A two-dimensional donor in a magnetic field, with a flux line: moment bounds

In effective atomic units H = ½(p + A)² − 1/r in the continuum plane, with A_φ = ½r + 0.5/r and no spin. Enclose E, the lowest level that goes as e^(imφ) with m = 0 and vanishes at the origin.

Bounds are rounded outwards (lower ones down, upper ones up). Gaps and percentages come from the printed numbers.

The radial potential is 0.125/r² − 1/r + 0.25 + 0.125r². Without the charge, the lowest radial function is g = r^(1/2) exp(−0.25r²), at 1. Write E = 1 − b. Then b > 0, and dropping the r² term gives b ≤ 1.25.

The true radial function ψ is positive, so μⱼ = ∫rʲgψ dr are moments of a positive measure. Testing the equation against rʲg gives (b + ½j)μⱼ₊₁ = μⱼ + ½j(j + 1)μⱼ₋₁. From μ₀ = 1,
  μ₁ = 1/b
  μ₂ = (μ₁ + μ₀)/(b + 0.5) = (2 + 2b)/[b(1 + 2b)]
  μ₃ = (μ₂ + 3μ₁)/(b + 1) = (5 + 8b)/[b(1 + 2b)(1 + b)]
  μ₄ = (μ₃ + 6μ₂)/(b + 1.5) = (34 + 64b + 24b²)/[b(1 + 2b)(1 + b)(3 + 2b)]
  μ₅ = (μ₄ + 10μ₃)/(b + 2) = (184 + 404b + 184b²)/[b(1 + 2b)(1 + b)(3 + 2b)(2 + b)]
  μ₆ = (μ₅ + 15μ₄)/(b + 2.5) = (2408 + 5668b + 3728b² + 720b³)/[b(1 + 2b)(1 + b)(3 + 2b)(2 + b)(5 + 2b)]

So every Hankel determinant of the moments is positive. Each is cleared of positive factors here, and solved within the interval left so far.
  μ₀μ₂ − μ₁²: −1 + 2b² > 0, so b ≥ 0.70710.
  μ₁μ₃ − μ₂²: 1 + 6b + 4b² − 4b³ > 0, which gains nothing at this precision.
  3×3, from μ₀ to μ₄: 2 − b − 68b² − 144b³ + 168b⁵ + 80b⁶ > 0, so b ≥ 0.94028.
  3×3, from μ₁ to μ₅: 70 + 851b + 3468b² + 5492b³ + 1632b⁴ − 4272b⁵ − 4160b⁶ − 1088b⁷ > 0, so b ≤ 1.0658.
  4×4, from μ₀ to μ₆: 3652 + 40260b + 172673b² + 332552b³ + 98072b⁴ − 801456b⁵ − 1511696b⁶ − 874624b⁷ + 525472b⁸ + 1108224b⁹ + 696576b¹⁰ + 202752b¹¹ + 23040b¹² > 0, so b ≥ 0.99745.

To illustrate, take b a little off the final result. At b = 1.02, μ₁ to μ₇ are 0.980392, 1.30289, 2.10102, 3.93586, 8.26029, 19.1188 and 47.9067, and the matrix from μ₁ has pivots 0.980, 0.370, 0.218 and −0.57. So that is excluded.

Exact root isolation continues this, with abs(b) taken at the last upper bound:
last moment | degree in b | b ≥ | b ≤ | gap/abs(b) | seconds
μ₂ | 2 | 0.70 | 1.25 | 0.55 | <0.001
μ₃ | 3 | 0.70 | 1.25 | 0.55 | 0.001
μ₄ | 6 | 0.94 | 1.25 | 0.31 | 0.003
μ₅ | 7 | 0.94 | 1.07 | 0.13 | 0.004
μ₆ | 12 | 0.997 | 1.066 | 0.069 | 0.007
μ₇ | 14 | 0.997 | 1.013 | 0.016 | 0.009
μ₈ | 20 | 1.0057 | 1.0121 | 0.0064 | 0.01
μ₉ | 22 | 1.0057 | 1.0073 | 0.0016 | 0.02
μ₁₀ | 30 | 1.00670 | 1.00729 | 5.9e-4 | 0.03
μ₁₁ | 33 | 1.00670 | 1.00685 | 1.5e-4 | 0.04
μ₁₂ | 42 | 1.006796 | 1.006848 | 5.2e-5 | 0.1
μ₁₃ | 45 | 1.006796 | 1.006810 | 1.4e-5 | 0.1
μ₁₄ | 56 | 1.0068051 | 1.0068096 | 4.5e-6 | 0.2
So −0.0068096 ≤ E ≤ −0.0068051. First-order theory gives b ≈ √0.5·Γ(1)/Γ(3/2) ≈ 0.7979, which understates the binding by 21%.